Ground-state bootstrap of an anharmonic well in a magnetic field

A spinless particle of unit mass and charge moves in ℝ², with ħ = 1, in a uniform field B = 1 across the plane. H = ½(p − A)² + V, with A = ½B(−y, x) and
  V = 3(x² + y²) + (x² + y²)² + 0.5x²y² + 0.5(x² + y²)³ − x.
Bound the ground energy E₀ on both sides.

Bounds, including those on V and trial energies, are rounded outwards (lower ones down, upper ones up). Widths and growth factors come from the printed numbers.

Expanded,
  H = 0.5p_x² + 0.5p_y² − 0.5xp_y + 0.5yp_x + 0.5x⁶ + 1.5x⁴y² + 1.5x²y⁴ + 0.5y⁶ + x⁴ + 2.5x²y² + y⁴ + 3.125x² + 3.125y² − x.
Means are averaged over the symmetry y → −y with complex conjugation. The equations of motion are
  i[H, x] = p_x + 0.5y
  i[H, y] = p_y − 0.5x
  i[H, p_x] = 0.5p_y − 3x⁵ − 6x³y² − 3xy⁴ − 4x³ − 5xy² − 6.25x + 1
  i[H, p_y] = −0.5p_x − 3x⁴y − 6x²y³ − 3y⁵ − 5x²y − 4y³ − 6.25y
and stationarity gives
  O = y: ⟨p_y⟩ − 0.5⟨x⟩ = 0
  O = p_x: 0.5⟨p_y⟩ − 3⟨x⁵⟩ − 6⟨x³y²⟩ − 3⟨xy⁴⟩ − 4⟨x³⟩ − 5⟨xy²⟩ − 6.25⟨x⟩ + 1 = 0
  O = xy: ⟨xp_y⟩ + ⟨yp_x⟩ − 0.5⟨x²⟩ + 0.5⟨y²⟩ = 0
  O = xp_x: ⟨p_x²⟩ + 0.5⟨xp_y⟩ + 0.5⟨yp_x⟩ − 3⟨x⁶⟩ − 6⟨x⁴y²⟩ − 3⟨x²y⁴⟩ − 4⟨x⁴⟩ − 5⟨x²y²⟩ − 6.25⟨x²⟩ + ⟨x⟩ = 0
  O = yp_y: ⟨p_y²⟩ − 0.5⟨xp_y⟩ − 0.5⟨yp_x⟩ − 3⟨x⁴y²⟩ − 6⟨x²y⁴⟩ − 3⟨y⁶⟩ − 5⟨x²y²⟩ − 4⟨y⁴⟩ − 6.25⟨y²⟩ = 0
No operator lowers the ground energy, so ⟨O†[H, O]⟩ ≥ 0:
  O = x − iy: −⟨xp_y⟩ + ⟨yp_x⟩ + 0.5⟨x²⟩ + 0.5⟨y²⟩ + 1 ≥ 0
  O = p_x + ip_y: −0.5⟨p_x²⟩ − 0.5⟨p_y²⟩ + 3⟨x⁵p_y⟩ − 3⟨x⁴yp_x⟩ + 6⟨x³y²p_y⟩ − 6⟨x²y³p_x⟩ + 3⟨xy⁴p_y⟩ − 3⟨y⁵p_x⟩ + 4⟨x³p_y⟩ − 5⟨x²yp_x⟩ + 5⟨xy²p_y⟩ − 4⟨y³p_x⟩ + 6.25⟨xp_y⟩ − 6.25⟨yp_x⟩ − ⟨p_y⟩ + 9⟨x⁴⟩ + 18⟨x²y²⟩ + 9⟨y⁴⟩ + 8.5⟨x²⟩ + 8.5⟨y²⟩ + 6.25 ≥ 0
  O = p_x − ip_y: 0.5⟨p_x²⟩ + 0.5⟨p_y²⟩ − 3⟨x⁵p_y⟩ + 3⟨x⁴yp_x⟩ − 6⟨x³y²p_y⟩ + 6⟨x²y³p_x⟩ − 3⟨xy⁴p_y⟩ + 3⟨y⁵p_x⟩ − 4⟨x³p_y⟩ + 5⟨x²yp_x⟩ − 5⟨xy²p_y⟩ + 4⟨y³p_x⟩ − 6.25⟨xp_y⟩ + 6.25⟨yp_x⟩ + ⟨p_y⟩ + 9⟨x⁴⟩ + 18⟨x²y²⟩ + 9⟨y⁴⟩ + 8.5⟨x²⟩ + 8.5⟨y²⟩ + 6.25 ≥ 0
  O = p_x − ix: −⟨p_x²⟩ + 0.5⟨xp_y⟩ − 0.5⟨yp_x⟩ − 3⟨x⁶⟩ − 6⟨x⁴y²⟩ − 3⟨x²y⁴⟩ + 3.5⟨x⁴⟩ + 4⟨x²y²⟩ + 1.5⟨y⁴⟩ − 0.25⟨x²⟩ + 2.5⟨y²⟩ + ⟨x⟩ + 3.625 ≥ 0
  O = p_y − iy: −⟨p_y²⟩ + 0.5⟨xp_y⟩ − 0.5⟨yp_x⟩ − 3⟨x⁴y²⟩ − 6⟨x²y⁴⟩ − 3⟨y⁶⟩ + 1.5⟨x⁴⟩ + 4⟨x²y²⟩ + 3.5⟨y⁴⟩ + 2.5⟨x²⟩ − 0.25⟨y²⟩ + 3.625 ≥ 0
Products of x and p are Weyl-ordered.

The lowest Landau level and V ≥ −0.083, which a sum of squares proves, give E₀ ≥ 0.417. With mixed moments, H equals 2.76 + v†Gv, where the positive pivots of G's Gaussian elimination show that it is a sum of squares:
  v = (p_y, ip_x, iy³, ix²y, x³, iy, x, 1), G = [0.5, −0.0783, −0.2703, −0.5819, 0, −1.37, −0.25, 0; −0.0783, 0.5, 0, 0, 0.2386, 0.25, 1.468, −0.1567; −0.2703, 0, 0.5, 0.75, −0.0207, 0.5, 0.0112, 0.01359; −0.5819, 0, 0.75, 1.5, −0.0446, 1.25, 0.0242, 0.0293; 0, 0.2386, −0.0207, −0.0446, 0.5, 0.0174, 0.5, 0; −1.37, 0.25, 0.5, 1.25, 0.0174, 3.9359, 0.789, −0.0114; −0.25, 1.468, 0.0112, 0.0242, 0.5, 0.789, 4.4227, −0.5; 0, −0.1567, 0.01359, 0.0293, 0, −0.0114, −0.5, 0.078], pivots ≈ 0.50, 0.49, 0.35, 0.28, 0.38, 0.010, 0.0085, 0.012
So E₀ ≥ 2.76.

By themselves, squares O†O with O above weight 3 add nothing, since their leading terms can't cancel. They count in the rows that impose both ⟨O†O⟩ ≥ 0 and ⟨O†[H, O]⟩ ≥ 0. The weights are 1 for x and y and 3 for each momentum. The table has the least and greatest ⟨H⟩ that the constraints allow, for all O up to a weight, from exactly checked semidefinite duals. The width between them is relative to E₀ − min V ≈ 2.90.

constraints | free moments | lower | upper | width | seconds
squares only | 27 | 2.794 | none | — | 0.02
both, weight 3 | 27 | 2.794 | 2.910 | 0.040 | 0.06
both, weight 4 | 48 | 2.8089 | 2.8143 | 0.0019 | 0.2
both, weight 5 | 76 | 2.812757 | 2.812868 | 3.8×10⁻⁵ | 0.9
both, weight 6 | 106 | 2.81280225 | 2.8128044 | 7.4×10⁻⁷ | 4

A trial state with 46 oscillator states a mode gives E₀ ≤ 2.81280323. With constraints left out at weight 4, each bound's distance from the opposite end of the best interval, [2.81280225, 2.81280323], grows by the factor in brackets:

restriction | lower | upper
momenta appear in no product | 2.795 (×4.6) | 2.907 (×63)
no O above weight 3 mixes variables | 2.795 (×4.6) | 2.881 (×46)
⟨O†[H, O]⟩ ≥ 0 only to weight 3, stationarity kept | 2.798 (×3.8) | 2.8145 (×1.1)
⟨O†O⟩ only to weight 3 | 2.794 (×4.8) | 2.905 (×62)

With ⟨H⟩ at most the trial state's energy, the constraints bound other means, beside uncertified values.

mean of | certified at weight 4 | an optimum with squares only
L = xp_y − yp_x | [0.0038, 0.0062] | 0.0051
x² + y² | [0.3192, 0.3214] | 0.32
x | [0.0991, 0.1004] | 0.10
x² − y² | [0.0081, 0.0100] | 0.0093
(x² + y²)² | [0.1949, 0.2001] | 0.21

The trial states (x + iy)ᵐ exp(−(x² + y²)/4v) have energies
  m = 0: 0.25/v + 6.25v + 8.5v² + 24v³ ≤ 2.877 at v = 0.15
  m = 1: 0.5/v − 0.5 + 12.5v + 25.5v² + 96v³ ≤ 5.585 at v = 0.14
At B = 0, weight 4 and a trial state put the ground energy in [2.7696, 2.7738], so the diamagnetic shift is in [0.03900, 0.04321]. In other fields, at weight 4:

B | E₀ | ⟨xp_y − yp_x⟩
0.5 | [2.7795, 2.7851] | [0.0012, 0.0037]
1.5 | [2.8574, 2.8626] | [0.0064, 0.0087]
2 | [2.9242, 2.9292] | [0.0091, 0.0114]